Sum-rule bounds on the polarizability of HCS⁺

HCS⁺ is linear, in the order H–C–S along z. It has C–H = 1.10 Å and C–S = 1.48 Å. Ĥ is the Coulomb Hamiltonian of 8 electrons (14 more are frozen) in 8 orbitals: 6σ² 7σ² 2π⁴ of Hartree–Fock (RHF) in aug-cc-pVDZ, and the 4 virtual combinations spanning their coupled response to an electric field along z. Its rounded integrals define a finite-basis problem, not the continuum one. Energies are in Eh, with totals counted from E(RHF) = −435.635 Eh. The Fock levels are 6σ −1.082 (52% on C), 7σ −0.896 (71% on S), 2π −0.756 (61% on S), v₁ −0.205, v₂ 0.012 and v₃ 0.153. Percentages are uncertified weights of orbitals on atoms and, below, of vectors in excitations i → a of the RHF determinant (only the largest are listed).

ψ is the lowest of 492 ¹A₁ states (in C₂v). An excited state n, at ω above it, has strength s = |⟨n|Z|ψ⟩|², where Z sums the electrons' coordinates. Bound α_zz = 2Σs/ω in atomic units, from the sums m_k = Σsωᵏ, which are expectation values in ψ, and a sharp floor under ω. Bounds are rounded outwards. Widths are taken from the printed bounds; other table entries, intermediate steps and diagnostics use unrounded values.

Z takes ψ into 491 excited ¹A₁ states, as 54% 2π → v₁, 26% 7σ → v₂ and 5.3% 6σ → v₃. The lowest (98% 2π → v₁) has ω ≥ Δ = 0.272. Both ψ and Δ come from an untimed diagonalization, and are then verified. The sums are m₀ = 7.69675, m₁ = 4.12394, m₂ = 2.30698 and m₃ = 1.36290. Putting every ω at Δ gives Unsöld's α_zz ≤ 2m₀/Δ = 15.394/0.272 ≈ 56.6. The mean is a₁ = m₁/m₀ = 0.53580, so by convexity α_zz ≥ 15.394/0.53580 ≈ 28.7. With the variance b₁² = m₂/m₀ − a₁² ≈ 0.01265, the worst case is a 2×2 matrix with elements a₁, b₁ and a* that has one level at Δ. That needs a* = 0.272 + 0.01265/(0.53580 − 0.272) ≈ 0.3200, so α_zz ≤ 15.394/(0.53580 − 0.01265/0.3200) ≈ 31.1. From m₃ the true element is a₂ ≈ 0.7667, and 15.394/(0.53580 − 0.01265/0.7667) ≈ 29.64 is a lower bound again. In general the sums through m_2k fix k Lanczos steps, and α_zz = 2m₀/(a₁ − b₁²/(a₂ − b₂²/…)). As the derivatives of 1/ω alternate in sign, this is too low when cut off after a_k (Gauss), and too high when closed by the a* that puts a pole at Δ (Radau):
k | a_k | b_k | a* | α_zz ≥ | ≤ | width/middle
1 | 0.5358 | 0.1125 | 0.3200 | 28.7 | 31.1 | 8.0%
2 | 0.7667 | 0.4065 | 0.6419 | 29.64 | 30.13 | 1.6%
3 | 1.876 | 0.8375 | 0.8404 | 29.76 | 29.90 | 0.47%
4 | 2.475 | 0.9644 | 0.8411 | 29.790 | 29.821 | 0.10%
5 | 2.593 | 1.176 | 1.062 | 29.7962 | 29.8047 | 0.029%

The 5 steps take 1 ms. At k = 2, Gauss puts the rounded strengths 6.605 at 0.490 and 1.092 at 0.812, and Radau 0.586 at 0.272, 6.951 at 0.544 and 0.160 at 1.128. The uncertified spectrum's main lines are 4.07 at 0.445 (88% 2π → v₁), 3.05 at 0.612 (88% 7σ → v₂) and 0.408 at 0.740 (59% 7σ → v₃). Radau's pole at Δ gives 14% of its bound, but that level is dark. The upper side has 68% of the unrounded slack. The oscillator strengths sum to 2m₁ = 8.25, against 8 active electrons.

For comparison, coupled Hartree–Fock with all electrons and all of aug-cc-pVDZ gives α_zz = 31.9 (uncertified). At a frequency ν < 0.272, 2/ω becomes 1/(ω − ν) + 1/(ω + ν). At k = 5, the ν² coefficient of α_zz lies in [121.85, 122.81], and α_zz(ν) in:
ν | k = 1 | k = 2 | k = 5
0.082 | [29.4, 32.4] | [30.44, 31.16] | [30.640, 30.658]
0.16 | [31.5, 37.5] | [32.9, 34.9] | [33.319, 33.389]
0.24 | [35.9, 66.2] | [38.4, 51.5] | [39.28, 40.12]

Changing C–S from 1.48 Å, with new orbitals:
C–S | Δ | m₀ | a₁ | b₁ | α_zz at k = 1 | at k = 5
1.30 Å | 0.329 | 6.900 | 0.5728 | 0.0957 | [24.0, 25.2] | [24.6390, 24.6417]
1.70 Å | 0.216 | 8.598 | 0.4985 | 0.132 | [34.4, 39.5] | [36.605, 36.633]
2.00 Å | 0.145 | 9.054 | 0.4437 | 0.176 | [40.8, 56.8] | [46.125, 46.212]
2.40 Å | 0.073 | 9.354 | 0.3593 | 0.206 | [52.0, 111.8] | [72.2, 73.7]

So α_zz rises at each step from 1.30 Å to 2.40 Å.